A ladder of bounds on the lowest ¹Σ⁺, ³Σ⁺ and ³Π levels of two electrons on charges 3/2 and 1/2 at R = 4 bohr

Two electrons move in the continuum around fixed point charges: X(1) and X(2) are a distance R apart, where R = 4. In atomic units Ĥ = h₁ + h₂ + 1/r₁₂, with h = −∇²/2 − (3/2)/r_X(1) − (1/2)/r_X(2). Energies omit the Coulomb energy among the centres, (3/4)/4 = 0.1875. The point group is C∞v, of whose rotations about the z axis only multiples of 45° are used to sort the states. In each of the sectors ¹Σ⁺ (totally symmetric), ³Σ⁺ and ³Π (transforming like x), the levels are E₀ ≤ E₁ ≤ …, with each multiplet counted once. Enclose E₀.

Bounds are rounded outwards (lower ones and ρ down, upper ones up). Percentage gaps come from the printed numbers.

The simplest bound unites the centres. With the hydrogen-like g_A = −∇²/2 − 2/r_A, h = (3/4)g_X(1) + (1/4)g_X(2), so dropping the repulsion and filling each g's shells gives at least −4 for singlets (1s²) and −2.5 for triplets (1s 2s). The states of h below −0.099 are counted by the eigenvalues above 1 of its Birman–Schwinger kernel. Expanding that in 1300 Sturmians, with a bound on the rest, shows that eigenvalue number 31 is at most 0.951, so there are only 30: 10×σ + 6×π + 3×δ + φ. Gaussian orbitals |i⟩ approximate those, and 6×σ + 3×π + δ more allow for correlation. Bounds on their residuals prove h ≥ Σ eᵢ|i⟩⟨i| − 0.099(1 − P), where P projects on all 44. These are the main ones used below, with their radius about the centre of charge, their mean inverse distance from each kind of centre (which shows where they sit) and their e:

orbital | √⟨r²⟩ | ⟨1/r_X(1)⟩ | ⟨1/r_X(2)⟩ | e
1σ | 1.51 | 1.50 | 0.25 | −1.2509
2σ | 3.18 | 0.35 | 0.56 | −0.5007
1π | 3.48 | 0.39 | 0.23 | −0.3923
3σ | 4.40 | 0.39 | 0.17 | −0.3634
4σ | 4.7 | 0.29 | 0.37 | −0.2711
2π | 5.7 | 0.21 | 0.23 | −0.2246
5σ | 7.0 | 0.18 | 0.22 | −0.2176
3π | 7.8 | 0.19 | 0.14 | −0.1887
4π | 9.2 | 0.13 | 0.14 | −0.1289

¹Σ⁺ has 16·17/2 (σ⊗σ) + 9·10/2 (π⊗π) + 4·5/2 (δ⊗δ) + 1·2/2 (φ⊗φ) = 192 configurations. ³Σ⁺ has 16·15/2 (σ⊗σ) + 9·8/2 (π⊗π) + 4·3/2 (δ⊗δ) = 162 configurations. ³Π has 16·9 (σ⊗π) + 9·4 (π⊗δ) + 4·1 (δ⊗φ) = 184 configurations. Without repulsion a configuration has its bare energy, the sum of its e. A state with an electron outside P is only known to lie above −1.2509 − 0.099 = −1.3499, a ceiling on every bound from these orbitals. Bazley's projection restores part of the repulsion: by Cauchy–Schwarz, 1/r₁₂ is at least the operator that is (Q r₁₂ Q)⁻¹ on a set Q of configurations and 0 elsewhere, so that replacement lowers every level.

Alone in Q, a configuration is lifted by 1/⟨r₁₂⟩, which is less than its true ⟨1/r₁₂⟩, while the others stay at their bare energies. The lowest few are:

sector | configuration | bare | ⟨r₁₂⟩ | bare + 1/⟨r₁₂⟩ | ⟨1/r₁₂⟩
¹Σ⁺ | (1σ)² | −1.2509 − 1.2509 = −2.5018 | 1.460 | −1.82 | 0.937
¹Σ⁺ | 1σ 2σ | −1.2509 − 0.5007 = −1.7516 | 3.673 | −1.48 | 0.355
¹Σ⁺ | 1σ 3σ | −1.2509 − 0.3634 = −1.6143 | 3.705 | −1.34 | 0.378
¹Σ⁺ | 1σ 4σ | −1.2509 − 0.2711 = −1.5220 | 4.753 | −1.31 | 0.296
³Σ⁺ | 1σ 2σ | −1.2509 − 0.5007 = −1.7516 | 3.797 | −1.49 | 0.306
³Σ⁺ | 1σ 3σ | −1.2509 − 0.3634 = −1.6143 | 3.811 | −1.35 | 0.313
³Σ⁺ | 1σ 4σ | −1.2509 − 0.2711 = −1.5220 | 4.824 | −1.31 | 0.263
³Σ⁺ | 1σ 5σ | −1.2509 − 0.2176 = −1.4685 | 7.012 | −1.33 | 0.172
³Π | 1σ 1π | −1.2509 − 0.3923 = −1.6432 | 3.439 | −1.35 | 0.350
³Π | 1σ 2π | −1.2509 − 0.2246 = −1.4755 | 5.765 | −1.30 | 0.209
³Π | 1σ 3π | −1.2509 − 0.1887 = −1.4396 | 7.228 | −1.30 | 0.176
³Π | 1σ 4π | −1.2509 − 0.1289 = −1.3798 | 8.976 | −1.27 | 0.130

With Q made of all configurations of the lowest orbitals (22 s in all), each sector's first two levels are bounded as follows:

orbitals | size of Q in ¹Σ⁺ | E₀ ≥ | E₁ ≥ | size of Q in ³Σ⁺ | E₀ ≥ | E₁ ≥ | size of Q in ³Π | E₀ ≥ | E₁ ≥
1 | 1 | −1.8171 | −1.7516 | 0 | −1.7516 | −1.6143 | 0 | −1.6432 | −1.4755
2 | 3 | −1.8150 | −1.6143 | 1 | −1.6143 | −1.5220 | 0 | −1.6432 | −1.4755
4 | 4 | −1.8134 | −1.6143 | 1 | −1.6143 | −1.5220 | 2 | −1.4755 | −1.4396
5 | 7 | −1.8070 | −1.5220 | 3 | −1.5220 | −1.4880 | 3 | −1.4755 | −1.4396
8 | 13 | −1.8053 | −1.4712 | 7 | −1.4887 | −1.4685 | 8 | −1.4396 | −1.3798
13 | 22 | −1.8040 | −1.4709 | 13 | −1.4880 | −1.4273 | 18 | −1.3798 | −1.3764
18 | 47 | −1.8019 | −1.4706 | 34 | −1.4876 | −1.3737 | 36 | −1.3764 | −1.3673
30 | 83 | −1.8006 | −1.4701 | 63 | −1.4871 | −1.3627 | 81 | −1.3671 | ceiling
37 | 134 | −1.7895 | −1.4670 | 109 | −1.4848 | −1.3614 | 131 | −1.3661 | ceiling
44 | 192 | −1.7462 | −1.4616 | 162 | −1.4821 | −1.3596 | 184 | −1.3641 | ceiling

For a normalized ψ of K symmetrized correlated Gaussians, λ = ⟨Ĥ⟩ is an upper bound and r = (Ĥ − λ)ψ is the residual. If λ < ρ ≤ E₁, then (Ĥ − E₀)(Ĥ − ρ) ≥ 0, which gives Temple's E₀ ≥ λ − ‖r‖²/(ρ − λ). Even with half its kinetic energy, h is certified to stay above −2.5. So with T the electrons' kinetic energy and any s > 0, Ĥ + c ≥ (T + s)/2 for c = 5 + s/2. Dividing the product by Ĥ + c discounts the residual's short wavelengths, and gives the weighted bound E₀ ≥ λ − μ(ρ + c)/(ρ − λ) for a certified μ ≥ 2⟨r|(T + s)⁻¹|r⟩. Both norms are rounded up far enough to cover the rounding of λ.

¹Σ⁺ has ρ = −1.462, s = 2 and c = 6:

K | λ | ‖r‖² | μ | Temple's bound | weighted bound | seconds
2 | −1.666 | 1.87 | 0.0942 | −10.84 | −3.762 | 0.09
4 | −1.697 | 1.37 | 0.0365 | −7.53 | −2.402 | 0.2
8 | −1.715 | 0.781 | 0.00880 | −4.81 | −1.873 | 0.4
16 | −1.7191 | 0.439 | 0.00152 | −3.43 | −1.7460 | 0.8
32 | −1.71972 | 0.161 | 0.000162 | −2.345 | −1.72258 | 1.7
64 | −1.719786 | 0.0489 | 1.24×10⁻⁵ | −1.910 | −1.720005 | 4.3
128 | −1.7197914 | 0.0263 | 7.34×10⁻⁷ | −1.822 | −1.7198044 | 12

In the last row ρ − λ = 0.2577914, so the weighted bound subtracts 7.34×10⁻⁷·4.538/0.2577914 ≤ 0.0000130.

³Σ⁺ has ρ = −1.36, s = 2 and c = 6:

K | λ | ‖r‖² | μ | Temple's bound | weighted bound | seconds
4 | −1.463 | 1.07 | 0.0247 | −11.9 | −2.576 | 0.2
8 | −1.4751 | 0.710 | 0.00959 | −7.65 | −1.8617 | 0.3
16 | −1.4795 | 0.410 | 0.00204 | −4.92 | −1.5588 | 0.7
32 | −1.48059 | 0.170 | 0.000258 | −2.90 | −1.49052 | 1.4
64 | −1.480723 | 0.0509 | 2.42×10⁻⁵ | −1.903 | −1.481654 | 4.0
128 | −1.4807330 | 0.0301 | 2.26×10⁻⁶ | −1.731 | −1.4808199 | 12
256 | −1.4807338 | 0.0193 | 3.35×10⁻⁷ | −1.641 | −1.4807467 | 40

In the last row ρ − λ = 0.1207338, so the weighted bound subtracts 3.35×10⁻⁷·4.64/0.1207338 ≤ 0.0000129.

³Π has ρ = −1.35, s = 2 and c = 6 (its Gaussians also reach ³Φ, which Bazley's bound puts above −1.3499):

K | λ | ‖r‖² | μ | Temple's bound | weighted bound | seconds
4 | −1.352 | 0.686 | 0.00660 | −344.4 | −16.697 | 0.3
8 | −1.3601 | 0.440 | 0.00286 | −45.0 | −2.6769 | 0.6
16 | −1.3624 | 0.241 | 0.000845 | −20.8 | −1.6793 | 1.2
32 | −1.3629 | 0.117 | 0.000133 | −10.44 | −1.4109 | 2.7
64 | −1.36303 | 0.0554 | 2.05×10⁻⁵ | −5.62 | −1.37035 | 6.2
128 | −1.36304 | 0.0288 | 4.50×10⁻⁶ | −3.58 | −1.36465 | 15
256 | −1.363049 | 0.0255 | 1.28×10⁻⁶ | −3.32 | −1.363506 | 53

In the last row ρ − λ = 0.013049, so the weighted bound subtracts 1.28×10⁻⁶·4.65/0.013049 ≤ 0.000457.

Here are the lower bounds together. In brackets is each one's gap to the best upper bound, relative to the ionization energy (the ion's ground energy, from a separate trial function, less this level's upper bound: −1.251 + 1.719 = 0.468 for ¹Σ⁺, −1.251 + 1.480 = 0.229 for ³Σ⁺, −1.251 + 1.363 = 0.112 for ³Π).

method | ¹Σ⁺ | ³Σ⁺ | ³Π
united centres | −4 (487%) | −2.5 (445%) | −2.5 (1015%)
bare | −2.5018 (167%) | −1.7516 (118%) | −1.6432 (250%)
Bazley, one configuration | −1.8171 (21%) | −1.6143 (58%) | −1.4755 (100%)
Bazley, 44 orbitals | −1.7462 (5.6%) | −1.4821 (0.60%) | −1.3641 (0.94%)
Temple | −1.822 (22%) | −1.641 (70%) | −3.32 (1747%)
weighted | −1.7198044 (0.0028%) | −1.4807467 (0.0056%) | −1.363506 (0.41%)
E₀ ∈ | [−1.7198044, −1.7197914] | [−1.4807467, −1.4807338] | [−1.363506, −1.363049]

³Σ⁺ − ¹Σ⁺ is in [0.2390447, 0.2390706], and the first row whose bound on ³Σ⁺ proves that order is "Bazley, one configuration". ³Π − ¹Σ⁺ is in [0.3562854, 0.3567554], and the first row whose bound on ³Π proves that order is "bare". The lowest triplet is ³Σ⁺, as the same methods give ³Π ≥ −1.363506 and at least −1.3499 in every other sector. The last trial functions have these means, which are not bounds (Σ runs over the electrons, and equivalent centres are averaged):

state | kinetic energy | r₁₂ | 1/r₁₂ | Σ1/r_X(1) | Σ1/r_X(2)
¹Σ⁺ | 1.455 | 2.15 | 0.626 | 2.359 | 0.524
³Σ⁺ | 1.318 | 4.74 | 0.239 | 1.753 | 0.815
³Π | 1.207 | 5.96 | 0.203 | 1.699 | 0.449